Quenched free energy of a disordered copolymer at an interface

A directed polymer runs through four layers, and at each step stays, with weight x, or moves to an adjacent one. The new monomer gains the weight u in the first two layers or v in the last two. Steps are independently of type A with (u, v) = (1, 2) or B with (u, v) = (2, 1), with probabilities 3/4 and 1/4, and x = 2 throughout. Bound γ = lim ⟨ln Z⟩/N = −βf per step.

Bounds are rounded outwards (lower ones down, upper ones up), as are the least and greatest ratios below. Gaps come from the printed numbers.

The state is the layer. From the old state (row) to the new (column), the transfer matrices are A = [2 1 0 0; 1 2 2 0; 0 1 4 2; 0 0 2 4] and B = [4 2 0 0; 2 4 1 0; 0 2 2 1; 0 0 1 2].

By Jensen, averaging Z itself bounds γ from above: (3/4)A + (1/4)B = [10 5 0 0; 5 10 7 0; 0 5 14 7; 0 0 7 14]/4 has the characteristic polynomial 256λ⁴ − 3072λ³ + 11952λ² − 16800λ + 6125 and top eigenvalue 5.6994, so γ ≤ 1.7404. Multiplying each type's matrix by some c > 0 only adds ⟨ln c⟩ to γ, but can improve this annealed bound (Morita). Annealing shifts the types' frequencies to 0.813 and 0.187, and c = (3, 4) counters that. It gives [34 17 0 0; 17 34 22 0; 0 17 44 22; 0 0 22 44]/4, with eigenvalue 18.1920, and subtracting (3/4) ln 3 + (1/4) ln 4 leaves γ ≤ 1.7305. Such weights on runs of 2, 3 and 4 steps give 1.72961, 1.72933 and 1.72922. From below, ln Z is convex in the entries' logarithms, so each entry may be replaced by its geometric mean: [2.3784 1.1892 0 0; 1.1892 2.3784 1.6818 0; 0 1.1892 3.3636 1.6818; 0 0 1.6818 3.3636] has eigenvalue 5.4678, and γ ≥ 1.6988.

End the product of matrices with the column e = (1, 1, 4, 2), which doesn't change γ. A step M after the k steps W multiplies Z by a weighted mean of the ratios of WMe's components to We's, whatever came earlier. So the mean logarithms of the least and greatest ratio bound γ.
k = 0: Ae = (3, 11, 21, 16): 3 to 11; Be = (6, 10, 12, 8): 3 to 10. So ln 3 ≤ γ ≤ (3/4) ln 11 + (1/4) ln 10, or 1.098 ≤ γ ≤ 2.375.
k = 1: AAe = (17, 67, 127, 106): 17/3 to 53/8; ABe = (22, 50, 74, 56): 7/2 to 22/3; BAe = (34, 71, 80, 53): 17/3 to 71/10; BBe = (44, 64, 52, 28): 7/2 to 22/3. So (3/4) ln(17/3) + (1/4) ln(7/2) ≤ γ ≤ (9/16) ln(53/8) + (1/4) ln(22/3) + (3/16) ln(71/10), or 1.614 ≤ γ ≤ 1.930.
k = 2: AAAe = (101, 405, 787, 678): 101/17 to 339/53; AABe = (94, 270, 458, 372): 186/53 to 94/17; ABAe = (139, 336, 497, 372): 139/22 to 168/25; ABBe = (152, 276, 328, 216): 27/7 to 76/11; BAAe = (202, 429, 494, 339): 101/17 to 339/53; BABe = (188, 318, 304, 186): 186/53 to 94/17; BBAe = (278, 432, 355, 186): 139/22 to 355/52; BBBe = (304, 396, 260, 108): 27/7 to 76/11. So 1.667 ≤ γ ≤ 1.844.
k = 3: AAAAe = (607, 2485, 4909, 4286): 607/101 to 6.322; AAABe = (458, 1550, 2846, 2404): 3.545 to 458/101; AABAe = (614, 1805, 3068, 2482): 307/47 to 6.699; AABBe = (580, 1360, 2020, 1520): 380/93 to 290/47; ABAAe = (833, 2048, 3083, 2344): 833/139 to 586/93; ABABe = (694, 1432, 1906, 1352): 338/93 to 694/139; ABBAe = (988, 1852, 2224, 1454): 13/2 to 278/41; ABBBe = (1004, 1616, 1652, 952): 119/27 to 251/38; BAAAe = (1214, 2609, 3062, 2143): 607/101 to 6.322; BAABe = (916, 1726, 1828, 1202): 3.545 to 458/101; BABAe = (1228, 2119, 2038, 1241): 307/47 to 6.704; BABBe = (1160, 1736, 1424, 760): 380/93 to 290/47; BBAAe = (1666, 2614, 2185, 1172): 833/139 to 586/93; BBABe = (1388, 1952, 1430, 676): 338/93 to 694/139; BBBAe = (1976, 2639, 1760, 727): 13/2 to 88/13; BBBBe = (2008, 2452, 1420, 476): 119/27 to 251/38. The unrounded ratios give 1.687 ≤ γ ≤ 1.797.

Gaps are relative to the plain annealed bound's excess over the last row's midpoint, 0.0113.
k | sequences | γ ≥ | γ ≤ | gap | time
3 | 16 | 1.687 | 1.797 | 973% | <0.01 s
4 | 32 | 1.702 | 1.771 | 611% | <0.01 s
5 | 64 | 1.711 | 1.755 | 389% | <0.01 s
6 | 128 | 1.718 | 1.746 | 248% | <0.01 s
7 | 256 | 1.722 | 1.740 | 159% | <0.01 s
8 | 512 | 1.724 | 1.736 | 106% | <0.01 s
10 | 2,048 | 1.7273 | 1.7318 | 40% | <0.01 s
12 | 8,192 | 1.7284 | 1.7302 | 16% | 0.03 s
14 | 32,768 | 1.72884 | 1.72957 | 6.5% | 0.2 s
16 | 131,072 | 1.72902 | 1.72932 | 2.7% | 0.7 s
18 | 524,288 | 1.72909 | 1.72921 | 1.1% | 2 s

The periodic chain AABA = [86 96 96 24; 120 185 300 150; 102 222 512 348; 48 138 408 332] grows at 1.7129 per step, below γ. Long pure stretches, with eigenvalues 6.2635 and 6.2635, give 1.8347, above γ.